A one-dimensional cluster A₂BC with contact forces

The real line holds two bosons A of mass 1, one particle B of mass 3 and a fixed centre C. H = Σpᵢ²/2mᵢ + Σgᵢⱼδ(xᵢ − xⱼ) over six pairs (ħ = 1), where g(AA) = 2, g(AB) = 1, g(AC) = −3 and g(BC) = −2. Is A₂BC stable, and where is the bottom E of its spectrum?

Decimal bounds, including those on the margin of stability, are rounded outwards (lower ones down, upper ones up). Percentages come from the printed bounds.

A pair of reduced mass μ has the cusp exp(−κ|x|), with κ = −μg: κ(AA) = −2 × 1/2 = −1, κ(AB) = −1 × 3/4 = −3/4, κ(AC) = 3 × 1 = 3 and κ(BC) = 2 × 3 = 6. So AC is bound at −½ × 3 × 3 = −9/2 and BC is bound at −½ × 6 × 2 = −6.

Share each particle's kinetic energy equally among its attractive pairs (one for A, one for B), which then have reduced masses μ(AC) = 1 and μ(BC) = 3. Dropping the AA and AB repulsion leaves E ≥ −Σμg²/2 = −15.

Barta: E is at least the least Hψ/ψ of any positive ψ. The product ψ of the six cusps cancels every δ, and decays in each gap at the rate a = Σκ of the pairs spanning it. With vᵢ = −∂ᵢ ln ψ/mᵢ, the six orderings up to reflection have
ordering | a | v | Hψ/ψ = −Σ½mv² | probability
AABC | 5/4, 9/2, 12 | −5/4, −13/4, −5/2, 0 | −25/32 − 169/32 − 75/8 = −247/16 | 0.0828
AACB | 5/4, 9/2, 9/2 | −5/4, −13/4, 0, 3/2 | −25/32 − 169/32 − 27/8 = −151/16 | 0.2209
ABAC | 5/4, 29/4, 12 | −5/4, −2, −19/4, 0 | −25/32 − 6 − 361/32 = −289/16 | 0.0514
ABCA | 5/4, 29/4, 5/4 | −5/4, −2, 0, 5/4 | −25/32 − 6 − 25/32 = −121/16 | 0.4935
ACAB | 5/4, 29/4, 9/2 | −5/4, 0, 11/4, 3/2 | −25/32 − 121/32 − 27/8 = −127/16 | 0.1371
BAAC | 9/2, 29/4, 12 | −3/2, −11/4, −19/4, 0 | −27/8 − 121/32 − 361/32 = −295/16 | 0.0143
The least value, in BAAC, proves E ≥ −295/16 = −18.4375. The probabilities go as 1/Πa, and averaging with their unrounded values gives E ≤ −98479/10504 ≤ −9.3753.

The v need not be a gradient. Squaring ∂ᵢ + mᵢvᵢ proves E ≥ −max Σ½mv² whenever the separation speeds of two neighbours, before and after their exchange, add up to at least −2g: −4 for AA, −2 for AB, 6 for AC and 4 for BC. The centre C keeps v = 0. The optimum rounds to this, with v reversed and negated in mirror images.
ordering | v | Σ½mv²
AABC | −0.47, −2.47, −2.13, 0 | 9.96625
AACB | −0.93, −2.93, 0, 1.87 | 9.97025
ABAC | −0.69, −1.37, −3.71, 0 | 9.93545
ABCA | −1.64, −2, 0, 2.29 | 9.96685
ACAB | −2.09, 0, 3.07, 1.43 | 9.96385
BAAC | −0.59, −1.91, −3.91, 0 | 9.99025
In ABCA, for instance, AB has −0.36 − 1.64 = −2 with BACA, BC has 2 + 2 = 4 with ACBA and CA has 2.29 + 3.71 = 6 with ABAC. Hence E ≥ −9.99025.

For an upper bound, let the rate in a gap depend freely on the two groups that it separates: a = 1.6 for A–ABC, 4.7 for B–A₂C, 11.2 for C–A₂B, 4.5 for A₂–BC and 7.5 for AB–AC.
ordering | probability, rounded to sum to 1 | v | Σ½mv² | contacts Σga
AABC | 0.1019 | −1.6, −2.9, −67/30, 0 | 12.97 | 3.2 + 4.5 − 22.4 = −14.7
AACB | 0.2427 | −1.6, −2.9, 0, 47/30 | 9.167 | 3.2 − 13.5 − 9.4 = −19.7
ABAC | 0.0611 | −1.6, −59/30, −3.7, 0 | 13.93 | 1.6 + 7.5 − 33.6 = −24.5
ABCA | 0.4278 | −1.6, −59/30, 0, 1.6 | 8.362 | 1.6 − 15 − 4.8 = −18.2
ACAB | 0.1457 | −1.6, 0, 2.8, 47/30 | 8.882 | −4.8 − 22.5 + 4.7 = −22.6
BAAC | 0.0208 | −47/30, −2.8, −3.7, 0 | 14.45 | 4.7 + 15 − 33.6 = −13.9
The unrounded entries give E ≤ −9.5753, and sums of 3, 8 and 24 such functions, with identical particles told apart and then symmetrized, give −9.6106, −9.6834 and −9.7059 (1.4 s).

Against E ≤ −9.7059, relative gaps are 55% for shared kinetic energy, 90% for Barta and 2.7% for the unrounded v, whose bound is −9.9652 (20 ms). Dropping the AA repulsion lowers that to −11.650. Dropping the AB repulsion lowers that to −12.734. Uncertified, the optimum's multipliers (and the trial state) give probability 0.341 (0.398) to ABCA, 0.250 (0.247) to AACB and 0.131 (0.137) to ACAB, the trial state's three likeliest orderings, while ⟨δ⟩ is 0.44 (0.63) for AA, 1.07 (1.20) for AB, 2.02 (2.01) for AC and 5.41 (5.50) for BC.

The same bound on the fragments gives thresholds of at least −8.7908 for A + ABC, at least −6.7601 for B + A₂C, −6 for A₂ + BC, −9/2 for AB + AC and 0 for C + A₂B. So A₂BC is stable, by at least 0.9151, or about 9.4% of |E|.